Blume–Emery–Griffiths model on the compressed body-centred tetragonal lattice, with J₁, J₂, K₁, h and D

The infinite compressed body-centred tetragonal lattice consists of the integer points (x, y, z) with all three coordinates even or all odd, with metric R² = 2x² + 2y² + z². Each site has a spin S = 0 or ±1, and H = Σ J SᵢSⱼ + Σ K Sᵢ²Sⱼ² + Σ D Sᵢ² − Σ h Sᵢ, counting each pair once, with couplings labelled by symmetry class.

class | R² | example | pairs per site
1 | 4 | (0,0,0) to (0,0,2) | 1
2 | 5 | (0,0,0) to (1,1,1) | 4

Bound the ground-state energy per site, E₀, for (J₁, J₂, K₁, h, D) = (3, 1, 3, 1, −1), (4, 1, 1, 12, 3), (3, 3, 2, 16, 6) and (12, 4, 11, 20, −3).

With spatial averages M = ⟨S⟩, Q = ⟨S²⟩, C = ⟨SᵢSⱼ⟩ and X = ⟨Sᵢ²Sⱼ²⟩, the energy per site is E = J₁C₁ + 4J₂C₂ + K₁X₁ − hM + DQ. An inequality that holds in every state of a small cluster can be averaged over all the cluster's symmetry images. That makes it a linear constraint on these moments in any configuration, periodic or not. Below, a, b, c, … are the values on a cluster's sites, in order, and brackets give the classes of their pairs. Each step adds a constraint that the last optimum violates, and minimizes E again. The steps were picked from a wider search, with the final certificate known.

For (3, 1, 3, 1, −1), E = −M − Q + 3C₁ + 4C₂ + 3X₁. Term by term, E ≥ −9 at the moments (M, Q, C₁, C₂, X₁) = (1, 1, −1, −1, 0).
On the pair a (0,0,0), b (1,1,1) [in class 2], the integer N = a+b has ⟨N⟩ = 2M and ⟨N²⟩ = 2Q + 2C₂, so N(N−1) ≥ 0 gives L₁ = −M + Q + C₂ ≥ 0. It was −1 at the last optimum; now linear programming gives E ≥ −8 at (0, 1, −1, −1, 0).
On (0,0,0), (0,0,2) [in class 1], ab + a²b² ≥ 0 in all 3² states, so L₂ = C₁ + X₁ ≥ 0. It was −1; now E ≥ −5 at (0, 1, −1, −1, 1).
On the triangle a (0,0,0), b (1,1,1), c (0,0,2) [ac in class 1; ab, bc in 2], (a+b+c)(a+b+c+1) ≥ 0 gives L₃ = 3M + 3Q + 2C₁ + 4C₂ ≥ 0. It was −3; now E ≥ −32/7 at (1/7, 1, 0, −6/7, 0).
On the sites of L₂, −a² − b² + a²b² ≥ −1 in all 3² states, so L₄ = 1 − 2Q + X₁ ≥ 0. It was −1; now E ≥ −26/7 at (3/7, 1, −1, −4/7, 1).
On the sites of L₁, −a − b + ab ≥ −1 in all 3² states, so L₅ = 1 − 2M + C₂ ≥ 0. It was −3/7; now E ≥ −34/11 at (3/11, 1, −1, −5/11, 1).
On the sites of L₃, (a+b+c)(a+b+c−1) ≥ 0 gives L₆ = −3M + 3Q + 2C₁ + 4C₂ ≥ 0. It was −18/11; now E ≥ −2 at (0, 1, −1, −1/4, 1).
The certificate is E + 2 = L₂ + (1/3)L₃ + 2L₄ + (2/3)L₆, in which no term is negative. From above, a search of periodic cells suggests S = −1 where z ≡ 0 mod 3; S = +1 for 2; otherwise S = 0 (3-site cell). Per cell SᵢSⱼ sums to −1 over 3 and −4 over 12 pairs, and the moments are (0, 2/3, −1/3, −1/3, 1/3), so E₀ = −2.
Relative to the ordering energy (a uniformly random configuration’s energy minus this one’s), 2/3 + 2 = 8/3, the gap went 263%, 225%, 113%, 96%, 64%, 41%, 0, and dropping one constraint reopens it to 38% (L₂), 75% (L₃), 75% (L₄) or 41% (L₆). The simpler choice of S = −1 where x − z ≡ 0 mod 4; otherwise S = +1 (2-site cell) has moments (0, 1, −1, 0, 1), so the certificate's nonzero terms are L₃ = 1 and L₆ = 1, and it lies (1/3)·1 + (2/3)·1 = 1 above the lower bound.

For (4, 1, 1, 12, 3), E = −12M + 3Q + 4C₁ + 4C₂ + X₁. With L₁ to L₆, E ≥ −10 at (1, 1/3, −1, 1, 1).
On (0,0,0), (a)(a−1) ≥ 0 gives L₇ = −M + Q ≥ 0. It was −2/3; now E ≥ −8 at (1, 1, −1, 1, 1).
On the sites of L₂, (a+b−1)(a+b−2) ≥ 0 gives L₈ = 1 − 3M + Q + C₁ ≥ 0. It was −2; now E ≥ −9/2 at (1/2, 1/2, 0, 0, 0).
On the sites of L₃, (a+b+c−1)(a+b+c−2) ≥ 0 gives L₉ = 2 − 9M + 3Q + 2C₁ + 4C₂ ≥ 0. It was −1; now E ≥ −4 at (1/3, 1, −1, 0, 1).
On the sites of L₂, (a+b)(a+b−1) ≥ 0 gives L₁₀ = −M + Q + C₁ ≥ 0. It was −1/3; now E ≥ −7/2 at (1/2, 1/2, 0, 1/4, 0).
The certificate is E + 7/2 = L₄ + (1/2)L₈ + L₉ + (3/2)L₁₀. Take S = +1 where x − z ≡ 0 mod 4; otherwise S = 0 (2-site cell). Per cell SᵢSⱼ sums to 0 over 2 and 2 over 8 pairs, which matches the optimum, so E₀ = −7/2.
Relative to the ordering energy, 22/9 + 7/2 = 107/18, the gap went 109%, 76%, 17%, 8.4%, 0, and dropping one constraint reopens it to 8.4% (L₄), 8.4% (L₈), 17% (L₉) or 8.4% (L₁₀). For general couplings the multipliers are K₁ on L₄, 2K₁ + D − J₁ − J₂ on L₇, (h − 6J₂ − 2K₁ − D)/2 on L₈, J₂ on L₉ and (2J₁ + 2J₂ + 2K₁ − h + D)/2 on L₁₀. Varying h alone, the proof holds for 11 ≤ h ≤ 15. Above 15 the structure is beaten by S = 0 where z ≡ 0 mod 3; otherwise S = +1 (3-site cell), with moments (2/3, 2/3, 1/3, 1/3, 1/3).

For (3, 3, 2, 16, 6), E = −16M + 6Q + 3C₁ + 12C₂ + 2X₁. With L₁ to L₁₀, E ≥ −25/6 at (1/3, 2/3, 1/6, −1/3, 1/3).
On the sites of L₃, −2a − 3b − 2c + b² + 2ab + ac + 2bc + a²c² ≥ −2 in all 3³ states, so L₁₁ = 2 − 7M + Q + C₁ + 4C₂ + X₁ ≥ 0. It was −1/2; now E ≥ −24/7 at (3/14, 1/2, 1/7, −2/7, 0).
On the sites of L₂, −ab + a²b² ≥ 0 in all 3² states, so L₁₂ = −C₁ + X₁ ≥ 0. It was −1/7; now E ≥ −17/5 at (1/5, 3/5, 1/5, −2/5, 1/5).
The certificate is E + 17/5 = (12/5)L₁ + (1/5)L₄ + (4/5)L₆ + (8/5)L₁₁ + (1/5)L₁₂. Take S = −1 where z ≡ 0 mod 5; S = +1 for 1, 4; otherwise S = 0 (5-site cell). Per cell SᵢSⱼ sums to 1 over 5 and −8 over 20 pairs, which matches the optimum, so E₀ = −17/5.
Relative to the ordering energy, 44/9 + 17/5 = 373/45, the gap went 9.2%, 0.34%, 0, and dropping one constraint reopens it to 7.2% (L₁), 1.2% (L₄), 7.2% (L₆), 9.2% (L₁₁) or 0.34% (L₁₂). As Q = 3/5 − (8/5)L₁ − (4/5)L₄ + (3/10)L₆ + (1/10)L₁₁ + (7/10)L₁₂, any configuration within ε of E₀ has 3/5 − 4ε ≤ Q ≤ 3/5 + (7/2)ε.

For (12, 4, 11, 20, −3), E = −20M − 3Q + 12C₁ + 16C₂ + 11X₁. With L₁ to L₁₂, E ≥ −31/3 at (1/3, 2/3, −1/3, −1/12, 1/3).
On a (0,0,−4), b (1,1,−3), c (0,0,−2), d (1,1,−1), e (0,0,0), f (1,1,1), g (0,0,2), k (1,1,3), l (0,0,4), add these lines, whose means follow the arrows:
  −(a + b + k + l) − 2(d + f) − 3(c + e + g) → −17M
  c² + g² − e² → Q
  2(ac + ce + eg + gl) + bd + df + fk → 11C₁
  2(bc + cd + de + ef + fg + gk) + ab + kl → 14C₂
  2(c²e² + e²g²) + b²d² + d²f² + f²k² → 7X₁
Over 3⁹ states the least sum is −6, so L₁₃ = 6 − 17M + Q + 11C₁ + 14C₂ + 7X₁ ≥ 0. It was −3/2; now E ≥ −91/10 at (3/10, 1/2, 0, −1/10, 0).
On the sites of L₁₃, add:
  −2(a + b + d + f + k + l) − 3(c + e + g) → −21M
  −(c² + e² + g²) → −3Q
  2(ac + ce + eg + gl) + bd + df + fk → 11C₁
  2(ab + bc + cd + de + ef + fg + gk + kl) → 16C₂
  2(a²c² + c²e² + e²g² + g²l²) + b²d² + d²f² + f²k² → 11X₁
Over 3⁹ states the least sum is −8, so L₁₄ = 8 − 21M − 3Q + 11C₁ + 16C₂ + 11X₁ ≥ 0. It was −7/5; now E ≥ −317/38 at (3/38, 27/38, −8/19, −5/19, 8/19).
On a cluster of 9 sites, optimized weights (not listed), checked on all 3⁹ states, give L₁₅ = 26 − 81M + 11Q + 51C₁ + 76C₂ + 33X₁ ≥ 0. It was −3/19; now E ≥ −2243/269 at (24/269, 192/269, −115/269, −67/269, 115/269).
The certificate is E + 2243/269 = (130/269)L₂ + (276/269)L₄ + (107/269)L₁₃ + (289/538)L₁₄ + (13/538)L₁₅. Take S = −1 where z ≡ 0 mod 3; otherwise S = +1 (3-site cell). Per cell SᵢSⱼ sums to −1 over 3 and −4 over 12 pairs, and the moments are (1/3, 1, −1/3, −1/3, 1), so −2243/269 ≤ E₀ ≤ −8. The gap, (130/269)·(2/3) + (13/538)·(2/3) = 91/269, comes from L₂ = 2/3 and L₁₅ = 2/3. The search did not close it.
Relative to the ordering energy, 26/9 + 8 = 98/9, the gap went 21%, 10%, 3.1%, 3.1%, and dropping one constraint widens it to 5.3% (L₂), 6.4% (L₄), 4.7% (L₁₃) or 9.8% (L₁₄). Dropping another loses only 0.035% (L₁₅) of that energy. The simpler choice of S = +1 where x − z ≡ 0 mod 4; otherwise S = 0 (2-site cell) has moments (1/2, 1/2, 0, 1/4, 0), so the certificate's nonzero terms are L₁₃ = 3/2 and L₁₅ = 10, and it lies (107/269)·(3/2) + (13/538)·10 = 451/538 above the lower bound.

The searches whose results were kept took 1 s.